Smearing bounds for a quantum plasma of two species

Point charges Z fill space on a rigid background of charge density −3/(4πr_s³), with Coulomb forces, in Hartree units. We bound the ground-state energy per particle, ε, at r_s = 0.03, 0.3, 2 and 10.

Species | Fixed share | Z | Mass | Statistics
A | 0.8 | 3 | 1 | Fermi, four flavours
B | 0.2 | 5 | 5 | Bose

Bounds are rounded outwards (lower ones down, upper ones up) unless marked ≈, and each species' trial energy is rounded up. Gaps come from the printed numbers.

Following Lieb and Narnhofer, smear each charge over a radius R, with a share Q(y) of it within yR. By Newton's theorem that lowers the repulsion, and with the self-energies Z²α/R added the electrostatic energy is positive. Here α = (1 + ∫₀¹Q²/y² dy)/2. The background costs ZβR²/(2r_s³) more, with β = ∫₀¹y² dQ. The best R = r_s∛(Zα/β) bounds the potential energy by −cZ^(5/3)/r_s, where c = (3/2)∛(α²β).

(a) The density ∝ y³(1 + 4y²)(1 − y²) has Q = (20/17)y⁶ + (45/17)y⁸ − (48/17)y¹⁰, so Q²/y² = (400/289)y¹⁰ + (1800/289)y¹² + (105/289)y¹⁴ − (4320/289)y¹⁶ + (2304/289)y¹⁸. Then 2α = 1 + 400/3179 + 1800/3757 + 7/289 − 4320/4913 + 2304/5491 = 15610528/13348621, and β = 15/17 + 36/17 − 40/17 = 11/17. So ∛(α/β) = 0.9668 and c ≤ 0.9073.

(b) The density ∝ (1 + 5y³)/y has Q = (1/3)y² + (2/3)y⁵, so Q²/y² = (1/9)y² + (4/9)y⁵ + (4/9)y⁸. Then 2α = 1 + 1/27 + 2/27 + 4/81 = 94/81, and β = 1/6 + 10/21 = 9/14. So ∛(α/β) = 0.9664 and c ≤ 0.9007.

(c) The density ∝ y³(1 + 2y²)(1 − y⁵) has Q = (286/295)y⁶ + (429/295)y⁸ − (156/295)y¹¹ − (264/295)y¹³, so Q²/y² = (81796/87025)y¹⁰ + (245388/87025)y¹² + (184041/87025)y¹⁴ − (89232/87025)y¹⁵ − (284856/87025)y¹⁷ − (226512/87025)y¹⁹ + (24336/87025)y²⁰ + (82368/87025)y²² + (69696/87025)y²⁴. Then 2α = 1 + 7436/87025 + 18876/87025 + 61347/435125 − 5577/87025 − 47476/261075 − 56628/435125 + 8112/609175 + 82368/2001575 + 69696/2175625 = 1212407053/1050826875, and β = 429/590 + 1716/1475 − 132/295 − 1144/1475 = 1969/2950. So ∛(α/β) = 0.9526 and c ≤ 0.9085.

The uniform ball has α = β = 3/5 and c = 9/10, the best of these. Here ⟨Z^(5/3)⟩ = 0.8 × 6.2403 + 0.2 × 14.620 = 7.9162, which one radius for all would raise to ∛(⟨Z²⟩²⟨Z⟩) = ∛(12.2² × 3.4) = 7.9689. Ideal Fermi seas bound the kinetic energy by (0.8 × 0.26530)/r_s² ≈ 0.21224/r_s². From above, fermions take the best of a Fermi sea, a polarized one and a polarized determinant of Gaussians on a bcc lattice while bosons take a Bogoliubov state or a bcc crystal of Gaussians. The species are either mixed but independent, or apart in neutral domains, and the table has each one's energy per particle.

r_s | 0.03 | 0.3 | 2 | 10
ε ≥, uniform balls of one radius | −3.3 | −21.55 | −3.533 | −0.7151
ε ≥, (a) | −3.6 | −21.59 | −3.539 | −0.7162
ε ≥, (b) | −1.9 | −21.41 | −3.513 | −0.7109
ε ≥, (c) | −4.0 | −21.62 | −3.543 | −0.7171
ε ≥, uniform balls with R ∝ ∛Z | −1.7 | −21.40 | −3.510 | −0.7104
A mixed | 227.5 (sea) | −3.78 (sea) | −1.717 (crystal) | −0.4286 (crystal)
B mixed | −135.4 (crystal) | −24.08 (crystal) | −4.067 (crystal) | −0.8446 (crystal)
ε ≤, mixed | 155.0 | −7.84 | −2.187 | −0.5118
A apart | 296.2 (sea) | −3.84 (sea) | −1.876 (crystal) | −0.4769 (crystal)
B apart | −164.7 (Bogoliubov) | −34.53 (crystal) | −6.017 (crystal) | −1.2623 (crystal)
ε ≤, apart | 204.1 | −9.97 | −2.704 | −0.6339
best gap/(0.9⟨Z^(5/3)⟩/r_s) | 66% | 48% | 23% | 11%